The monomer–dimer gas on a three-dimensional net with coordination 4 and 6

The infinite net has sites A, B, C and D in each cell (r₁,r₂,r₃). The bonds are A–B, A–B(−1,0,0), A–C, A–C(0,−1,0), B–D, B–D(0,−1,0), C–C(0,0,1), C–D, C–D(−1,0,0) and their translates, where a bare letter means cell 0. Dimers cover bonds, no two sharing a site, with activity z = 1/4. Bound the pressure p = lim (ln Z)/N per site.

Bounds are rounded outwards (lower ones down, upper ones up). Gaps and percentages come from the printed numbers.

By Heilmann–Lieb the matching polynomial's roots are real, with squares x ≤ 4(6 − 1) = 20. So p is the mean of g(x) = ½ ln(1 + (1/4)x), whose derivatives alternate in sign. By Godsil, ⟨xᵏ⟩ counts closed walks of length 2k on the tree of self-avoiding paths.

From A or D, the paths of 1, 2, … steps number 4, 16, 56, 204, 708, and the closed walks of 2, 4, … steps 4, 4² + 2×3 + 2×5 = 32, 4³ + 2×4×16 + 2×3² + 2×5² + 56 = 316, then 3476 and 40812.
From B, the paths of 1, 2, … steps number 4, 12, 52, 180, 652, and the closed walks of 2, 4, … steps 4, 4² + 4×3 = 28, 4³ + 2×4×12 + 4×3² + 52 = 248, then 2516 and 27848.
From C, the paths of 1, 2, … steps number 6, 22, 78, 262, 926, and the closed walks of 2, 4, … steps 6, 6² + 4×3 + 2×5 = 58, 6³ + 2×6×22 + 4×3² + 2×5² + 78 = 644, then 7642 and 94396.
With four rings of 4 bonds per cell, the mean first departs from that on the tree of all non-reversing paths at k = 4: 8571/2 − 8×4/4 = 8555/2.

For k = 0, 1, …, the moments mₖ = ⟨xᵏ⟩ begin 1, 9/2, 75/2, 381, 8555/2, 50967, 631473, 8041622. The means of (20 − x)xᵏ begin 31/2, 105/2, 369, 6685/2, 34583, 387867.

A Gauss, Radau or Lobatto rule replaces the spectrum by a few weighted nodes with the same moments up to order K, fixing none, one or both ends of x's range as nodes. The others are the roots of a polynomial that is orthogonal under the weight which vanishes at those ends. The rule integrates a Hermite interpolant of g, whose remainder has one sign, so rules with a node at 0 give lower bounds and the others upper bounds.
K = 1: Lobatto gives (31/40) g(0) + (9/40) g(20), so p ≥ 0.201.
   Gauss gives g(9/2), so p ≤ 0.377.
K = 2: Radau gives (23/50) g(0) + (27/50) g(25/3), so p ≥ 0.304.
   Radau gives (961/1030) g(105/31) + (69/1030) g(20) ≈ 0.2862 + 0.0600, so p ≤ 0.347.
K = 3: Lobatto gives 0.4015 g(0) + 0.57584 g(246/35) + 0.022632 g(20) ≈ 0 + 0.292 + 0.020, so p ≥ 0.312.
   Gauss, from the roots of 23x² − 283x + 411, gives 0.6848 g(1.682) + 0.3152 g(10.62) ≈ 0.1202 + 0.2043, so p ≤ 0.325.
K = 4: Radau, from the roots of 411x² − 6615x + 20327, gives 0.2938 g(0) + 0.50432 g(4.1354) + 0.201884 g(11.9595) ≈ 0 + 0.179016 + 0.139679, so p ≥ 0.3186.
   Radau, from the roots of 11853x² − 129745x + 157281, gives 0.62905 g(1.388) + 0.36317 g(9.558) + 0.0077775 g(20) ≈ 0.0937 + 0.2217 + 0.0070, so p ≤ 0.3224.
K = 5: Lobatto, from the roots of 157281x² − 2328900x + 6355283, gives 0.2697 g(0) + 0.4877 g(3.608) + 0.2400 g(11.20) + 0.002620 g(20) ≈ 0 + 0.1568 + 0.1602 + 0.0023, so p ≥ 0.3193.
   Gauss, from the roots of 35832x³ − 709797x² + 3409681x − 2378169, gives 0.48994 g(0.83722) + 0.3694 g(6.214) + 0.14065 g(12.758) ≈ 0.04656 + 0.17315 + 0.10075, so p ≤ 0.3205.

Gaps are relative to the last row's midpoint, p ≈ 0.320, and some odd K are skipped.
K | p ≥ | p ≤ | gap/p
6 | 0.31989 | 0.32026 | 0.12%
7 | 0.31996 | 0.32008 | 0.038%
8 | 0.320018 | 0.320058 | 0.013%
10 | 0.3200315 | 0.3200359 | 0.0014%
12 | 0.32003297 | 0.32003348 | 0.00016%
13 | 0.32003305 | 0.32003323 | 5.6×10⁻⁵%
These rules and 13 exact moments took 3 s. The Mayer series begins 9/16 − 75/128 + 127/128 − 8555/4096 ≈ −1.120, with growing terms. Over a range of z, K = 8 gives:
z | p ≥ | p ≤
1/16 | 0.114330 | 0.114331
1/8 | 0.197554 | 0.197557
1/4 | 0.320018 | 0.320058
1/2 | 0.48452 | 0.48501
1 | 0.6881 | 0.6913
5/2 | 1.004 | 1.022

The covered share of the sites is ρ = ⟨zx/(1 + zx)⟩. Its derivatives in x alternate too, and the rules without the top node are Padé approximants. These are the first few.
ρ ≤ 9z/(2 + 9z) ≤ 0.5295
ρ ≥ 27z/(6 + 50z) ≥ 0.3648
ρ ≤ (207z + 822z²)/(46 + 566z + 822z²) ≤ 0.4318
ρ ≥ (3699z + 28710z²)/(822 + 13230z + 40654z²) ≥ 0.4076
ρ ≤ (322488z + 3700773z² + 4756338z³)/(71664 + 1419594z + 6819362z² + 4756338z³) ≤ 0.4167
K = 13 gives 0.4141904 ≤ ρ ≤ 0.4141927. The Bethe approximation, which ignores rings, gives p ≈ 0.31991, and that lies 0.038% of p below the lower bound.